Glauber dynamics of a lattice gas on the pyrochlore lattice

Every site of the pyrochlore lattice (each site has 6 neighbours) has a particle (●) or none (○). A configuration's weight has a factor 1/2 per bond with both ends occupied and 2/3 per particle. At rate 1 each site is redrawn given the rest. Bound the generator's least nonzero decay rate Δ, for all large periodic systems whose sides are multiples of 6 cells.

All bounds and ranges are rounded outwards (lower limits down, upper ones up). The percentage width comes from the printed bounds.

Dobrushin's bound. A one-site difference between two coupled copies heals at rate 1. It spreads to a neighbour no faster than its influence, the total variation by which it changes that neighbour's law. So Δ ≥ 1 − Σ influence. Throughout, outside neighbours are treated as independent, even if shared or adjacent, which only adds cases. A site's law, as one neighbour (the partner) changes, with one row for each value of its odds:
other neighbours | odds ●:○ without the partner | P(●) if the partner is ●, ○ | influence
●●●●● | 1:48 | 1/97, 1/49 | 48/4753
●●●●○ | 1:24 | 1/49, 1/25 | 24/1225
●●●○○ | 1:12 | 1/25, 1/13 | 12/325
●●○○○ | 1:6 | 1/13, 1/7 | 6/91
●○○○○ | 1:3 | 1/7, 1/4 | 3/28
○○○○○ | 2:3 | 1/4, 2/5 | 3/20
Here 1 − (6·0.15) gives Δ ≥ 1/10.

Pairs. Minus the generator is a sum H of projectors hₓ = 1 − (conditional average over site x), which commute unless adjacent, so H² ≥ H + Σ{h,h′} over bonds. Also {h,h′} ≥ −c(h + h′), with c the two sites' maximal correlation given the rest. The largest distinct values:
their odds without each other | joint weights | c²
2:3, 2:3 | [[2,6], [6,9]] | 18²/(8·15·8·15) = 9/400
So the largest c equals the largest influence, and this gains nothing on Dobrushin.

The coefficient of h may depend on the other sites, which h leaves alone. An exact check shows {h,h′} + ah + a′h′ ≥ 0 with these a, listed by the site's odds without its partner, for partner ●, ○:
1:48 → 0.104, 0.01; 2:3 → 0.244, 0.112; 1:24 → 0.132, 0.018; 1:12 → 0.159, 0.032; 1:6 → 0.191, 0.055; 1:3 → 0.225, 0.085
Over its bonds, a site's a add up to 6·0.104 = 0.624 amid ●●●●●●; 0.01 + 5·0.132 = 0.67 amid ●●●●●○; 2·0.018 + 4·0.159 = 0.672 amid ●●●●○○; 3·0.032 + 3·0.191 = 0.669 amid ●●●○○○; 4·0.055 + 2·0.225 = 0.67 amid ●●○○○○; 0.244 + 5·0.085 = 0.669 amid ●○○○○○; 6·0.112 = 0.672 amid ○○○○○○. The largest possible sum is 0.672, so Δ ≥ 0.328.

Clusters. A semidefinite program shares the products in H² among the bonds and the connected sets of k sites, so that each set's Σb{h,h′} + Σah is ≥ 0 for every boundary. Then Δ ≥ 1 − Σa, summed over the sets that contain a site.
k | shapes | boundary cases | Δ ≥ (each a constant) | Δ ≥ (each a depends on the neighbours) | unknowns in the latter | seconds
2 | 1 | 21 | 0.0999 | 0.332 | 12 | 0.05
3 | 2 | 161 | 0.552 | 0.617 | 57 | 0.4
4 | 3 | 881 | 0.706 | 0.733 | 125 | 18
Without the positive products of non-neighbours, k = 4 gives 0.733.

Upper bound. Δ ≤ ⟨H²⟩/⟨H⟩ for any test function. Take Σεₓuₓ, with u = 1, 0 on ●, ○ and ε having phases in multiples of π/3 whose differences have mean cosine −1/3 (averaging over the pattern's symmetric images gives every such bond that mean). With dₓ = hₓuₓ, the ratio is 1 + 2Σ_bonds Re(ε*ε′)⟨dd′⟩/Σ_sites |ε|²⟨d²⟩. Each average lies between its extremes over all boundary conditions of a surrounding patch:
patch | ⟨d²⟩ | ⟨dd′⟩ | Δ ≤
10 sites (0.02 s) | 0.143 to 0.212 | 0.0138 to 0.0287 | 0.870
14 sites (0.03 s) | 0.144 to 0.203 | 0.014 to 0.0262 | 0.863
20 sites (0.6 s) | 0.146 to 0.185 | 0.0143 to 0.0233 | 0.846
Per cell, the last is 1 + (−8·0.0143)/(4·0.185). So 0.733 ≤ Δ ≤ 0.846, a width of 13% of the upper bound.